The bottom of a frustrated band on an infinite decorated chain of four sites per cell

The operator cᵢ† puts a particle on site i. H is the sum of h over all shifts of the site numbers by multiples of 4. Enclose the lowest one-particle energy E₀ for
  (a) h = (c₁†c₂ + c₂†c₃ + 2c₂†c₅ + c₃†c₄ + 2c₃†c₆ + c₄†c₅ + c₄†c₆ + c₄†c₈ + h.c.) − c₁†c₁ − c₂†c₂ − c₄†c₄
  (b) h = (−2c₁†c₂ − 2c₂†c₃ + c₂†c₅ + c₃†c₄ + c₃†c₆ + c₄†c₅ − 2c₄†c₆ + c₄†c₈ + h.c.) + 2c₁†c₁ + 2c₂†c₂ − c₃†c₃ − c₄†c₄
  (c) h = (−c₁†c₂ − c₂†c₃ + 2c₂†c₅ + c₃†c₄ − c₃†c₆ − c₄†c₅ + c₄†c₆ + 2c₄†c₈ + h.c.) + 2c₄†c₄
  (d) h = (−c₁†c₂ + c₂†c₃ + c₂†c₅ + c₃†c₄ + c₃†c₆ + c₄†c₅ − c₄†c₆ + c₄†c₈ + h.c.) + c₂†c₂ + c₃†c₃ + 2c₄†c₄

Bounds, including intermediate ones, are rounded outwards (lower ones down, upper ones up). Percentages come from the rounded numbers as printed.

(a) For amplitudes that gain a phase z = exp(ik) per cell, H becomes
  [−1, 1 + 2z⁻¹, 0, z⁻¹]
  [1 + 2z, −1, 1 + 2z⁻¹, z⁻¹]
  [0, 1 + 2z, 0, 1]
  [z, z, 1, −1 + z + z⁻¹]
Making every hopping negative can only lower E₀, as replacing ψ by |ψ| shows. The least ratio Hψ/ψ of any positive ψ is then a lower bound (Barta). With all hoppings negative and z = 1, (7, 9, 6, 7) goes to (−41, −55, −34, −43), so E₀ ≥ −43/7 ≥ −6.15.

With the true signs, and x = cos k in [−1, 1], the leading minors of H + 5.1 are
  4.1
  −4x + 11.81 ≥ 7.81, least at x = 1
  −36.8x + 39.731 ≥ 2.931, least at x = 1
  −73.6x² − 44.818x + 132.8671 ≥ 14.4491, least at x = 1
The last is never negative and the others are positive, so by Sylvester's criterion E₀ ≥ −5.1. But det(H + 5) = −72x² − 48x + 112 is −8 at x = 1, so a level lies below −5.

Hence −5.1 ≤ E₀ ≤ −5, a gap of 2.4% of the upper bound's depth below the spectrum's mean (at −3/4). Numerically (uncertified) E₀ ≈ −5.0368, so the lower bound has 63% of the slack.

(b) Now H(z) is
  [2, −2 + z⁻¹, 0, z⁻¹]
  [−2 + z, 2, −2 + z⁻¹, −2z⁻¹]
  [0, −2 + z, −1, 1]
  [z, −2z, 1, −1 + z + z⁻¹]
With all hoppings negative and z = 1, (3, 5, 5, 7) goes to (−16, −28, −27, −39), so E₀ ≥ −28/5 = −5.6.

With the true signs, the leading minors of H + 5 are
  7
  4x + 44 ≥ 40, least at x = −1
  44x + 141 ≥ 97, least at x = −1
  88x² + 480x + 397 ≥ 5, least at x = −1
So E₀ ≥ −5. But det(H + 4.9) = 86.4x² + 453.438x + 352.9881 is −14.0499 at x = −1, so a level lies below −4.9.

Hence −5 ≤ E₀ ≤ −4.9, a gap of 1.9% of the upper bound's depth below the spectrum's mean (at 1/2). Numerically E₀ ≈ −4.9749, so the upper bound has 75% of the slack.

(c) Now H(z) is
  [0, −1 + 2z⁻¹, 0, −z⁻¹]
  [−1 + 2z, 0, −1 − z⁻¹, z⁻¹]
  [0, −1 − z, 0, 1]
  [−z, z, 1, 2 + 2z + 2z⁻¹]
With all hoppings negative and z = 1, (5, 6, 4, 6) goes to (−24, −29, −18, −27), so E₀ ≥ −29/6 ≥ −4.84.

With the true signs, the leading minors of H + 3.1 are
  3.1
  4x + 4.61 ≥ 0.61, least at x = −1
  6.2x + 8.091 ≥ 1.891, least at x = −1
  24.8x² + 41.384x + 17.4341 ≥ 0.1696, least at x ≈ −0.834
So E₀ ≥ −3.1. But det(H + 3) = 24x² + 32x + 8 is −2.64 at x = −0.7, so a level lies below −3.

Hence −3.1 ≤ E₀ ≤ −3, a gap of 2.9% of the upper bound's depth below the spectrum's mean (at 1/2). Numerically E₀ ≈ −3.0932, so the upper bound has 93% of the slack.

(d) Now H(z) is
  [0, −1 + z⁻¹, 0, z⁻¹]
  [−1 + z, 1, 1 + z⁻¹, −z⁻¹]
  [0, 1 + z, 1, 1]
  [z, −z, 1, 2 + z + z⁻¹]
With all hoppings negative and z = 1, (6, 6, 4, 5) goes to (−17, −19, −13, −16), so E₀ ≥ −13/4 = −3.25.

With the true signs, the leading minors of H + 1.7 are
  1.7
  2x + 2.59 ≥ 0.59, least at x = −1
  2x + 3.593 ≥ 1.593, least at x = −1
  4x² + 5.786x + 2.8241 ≥ 0.7317, least at x ≈ −0.723
So E₀ ≥ −1.7. But det(H + 1.6) = 4x² + 3.632x − 0.3824 is −1.1984 at x = −0.5, so a level lies below −1.6.

Hence −1.7 ≤ E₀ ≤ −1.6, a gap of 3.8% of the upper bound's depth below the spectrum's mean (at 1). Numerically E₀ ≈ −1.6618, so the upper bound has 62% of the slack.